Effective mass along ∇z from the ground state's density, in an orthorhombic lattice with space group Pbcn

In the infinite continuum, H = −∇² + (∇²√ρ)/√ρ has ground state √ρ, where

ρ = 1 + 0.4 C₁ − 0.6 C₂ − 0.4 C₃
C₁ = cos x cos y
C₂ = cos x sin y sin z
C₃ = sin x sin 2z

The coordinates are the phases of the reciprocal basis vectors, in which ∇² = ∂x² + 1.5∂y² + 0.5∂z². For small k along ∇z the lowest band is φ|k|². Bound φ = m/m*, which is also a mean-field condensate's superfluid fraction at this density.

Bounds are rounded outwards (lower ones down, upper ones up). Percentages come from the printed numbers.

For periodic u, the state √ρ exp(iκ(z + u)) has energy κ²J, where J = ⟨ρ|∇(z + u)|²⟩ is a mean over the cell. The best u is exact to order κ², so φ = min J/0.5. Subdividing the cell proves 0.25 ≤ ρ ≤ 1.75, so φ ≥ 0.25. By Cauchy–Schwarz, any conserved current also gives a lower bound. A uniform one gives φ ≥ 1/⟨1/ρ⟩ ≥ 0.84, and straight streamlines (Leggett) the mean of each line's harmonic mean, φ ≥ 0.90. At fixed z, ρ averages to 1, so no u(z) improves on φ ≤ 1.

Any u has a residual r = ∇·ρ∇(z + u), and correcting it would lower J by exactly ⟨r (−∇·ρ∇)⁻¹ r⟩. Replacing ρ there by its extremes puts the minimum between J − R/0.25 and J − R/1.75, where R = ⟨r (−∇²)⁻¹ r⟩. These 13 waves are needed, with −∇²f = tf:

wave | t | mean square
f₁ = cos x sin y cos z | 3 | 1/8
f₂ = sin x cos 2z | 3 | 1/4
f₃ = sin 2z | 2 | 1/2
f₄ = sin 2x sin y sin z | 6 | 1/8
f₅ = cos 2x sin 2z | 6 | 1/4
f₆ = sin 2y cos z | 6.5 | 1/4
f₇ = sin 2x cos y cos 2z | 7.5 | 1/8
f₈ = cos 2y sin 2z | 8 | 1/4
f₉ = sin 4z | 8 | 1/2
f₁₀ = sin 2x sin y sin 3z | 10 | 1/8
f₁₁ = cos 2x sin 2y cos z | 10.5 | 1/8
f₁₂ = cos 2x cos 2y sin 2z | 12 | 1/8
f₁₃ = cos 2x sin 4z | 12 | 1/4

∇z·∇C₁ = 0, ∇z·∇C₂ = 0.5 f₁ and ∇z·∇C₃ = f₂. So u = 0 has r = −0.3 f₁ − 0.4 f₂ and R = 0.3²×(1/8)/3 + 0.4²×(1/4)/3 ≈ 0.017083, giving 0.863 ≤ φ ≤ 0.981, which gains nothing from below. Next vary u in f₁ and f₂.

−∇·(C₁∇f₁) = (7/8) f₆ + (11/8) f₁₁
−∇·(C₂∇f₁) = (1/8) f₃ + (3/8) f₅ − (1/2) f₈ − (3/4) f₁₂
−∇·(C₃∇f₁) = (3/4) f₄ + (5/4) f₁₀
−∇·(C₁∇f₂) = 2 f₇
−∇·(C₂∇f₂) = −(3/4) f₄ + (5/4) f₁₀
−∇·(C₃∇f₂) = f₉ − (3/2) f₁₃

With coefficients c₁ and c₂, J = 0.5 + 0.075 c₁ + 0.2 c₂ + 0.375 c₁² + 0.75 c₂². Near its minimum, u = −0.1 f₁ − 0.13 f₂ has J ≈ 0.48293 and
r = −0.01 f₂ − 0.0075 f₃ + 0.0285 f₄ − 0.0225 f₅ + 0.035 f₆ + 0.104 f₇ + 0.03 f₈ − 0.052 f₉ − 0.1475 f₁₀ + 0.055 f₁₁ + 0.045 f₁₂ + 0.078 f₁₃.
Then R ≈ 0.000941 (its largest parts being 29% from f₁₀, 19% from f₇ and 18% from f₉), so 0.9583 ≤ φ ≤ 0.9648. The best u has the symmetry of ∇z·∇ρ, and all such waves up to a cutoff give:

symmetrized waves in u | J/0.5 ≤ | φ ≥ | φ ≤ | width/(1 − φ) | time
4 with t ≤ 3 | 0.9659 | 0.9581 | 0.9648 | 18% | 15 ms
9 with t ≤ 6.5 | 0.9657 | 0.9585 | 0.9647 | 17% | 0.7 ms
22 with t ≤ 10.5 | 0.9641 | 0.9622 | 0.9639 | 4.7% | 0.9 ms
50 with t ≤ 18.5 | 0.96364 | 0.96327 | 0.96359 | 0.88% | 6 ms
112 with t ≤ 32.5 | 0.963532 | 0.963499 | 0.963528 | 0.079% | 7 ms
253 with t ≤ 55.5 | 0.9635214 | 0.9635194 | 0.9635211 | 0.0047% | 10 ms
543 with t ≤ 94 | 0.96352071 | 0.96352063 | 0.96352070 | 0.00019% | 39 ms

So 1.03786042 ≤ m*/m ≤ 1.03786050. Second order in ρ − 1 gives 1 − 0.017083/0.5, which is provably too high, by about 6.3% of 1 − φ. Along ∇x, φ lies in [0.9524, 0.9525], so that direction is heavier. Along ∇y, φ lies in [0.9496, 0.9497], so that direction is heavier.

Changing the modulation gives:

ρ | second order | certified φ
1 + 0.2 C₁ − 0.3 C₂ − 0.2 C₃ | 0.9915 | [0.9913, 0.9914]
1 − 0.6 C₂ − 0.4 C₃ | 0.9658 | [0.9642, 0.9643]
1 + 0.4 C₁ − 0.4 C₃ | 0.9733 | [0.9722, 0.9723]
1 + 0.4 C₁ − 0.6 C₂ | 0.9925 | [0.9921, 0.9922]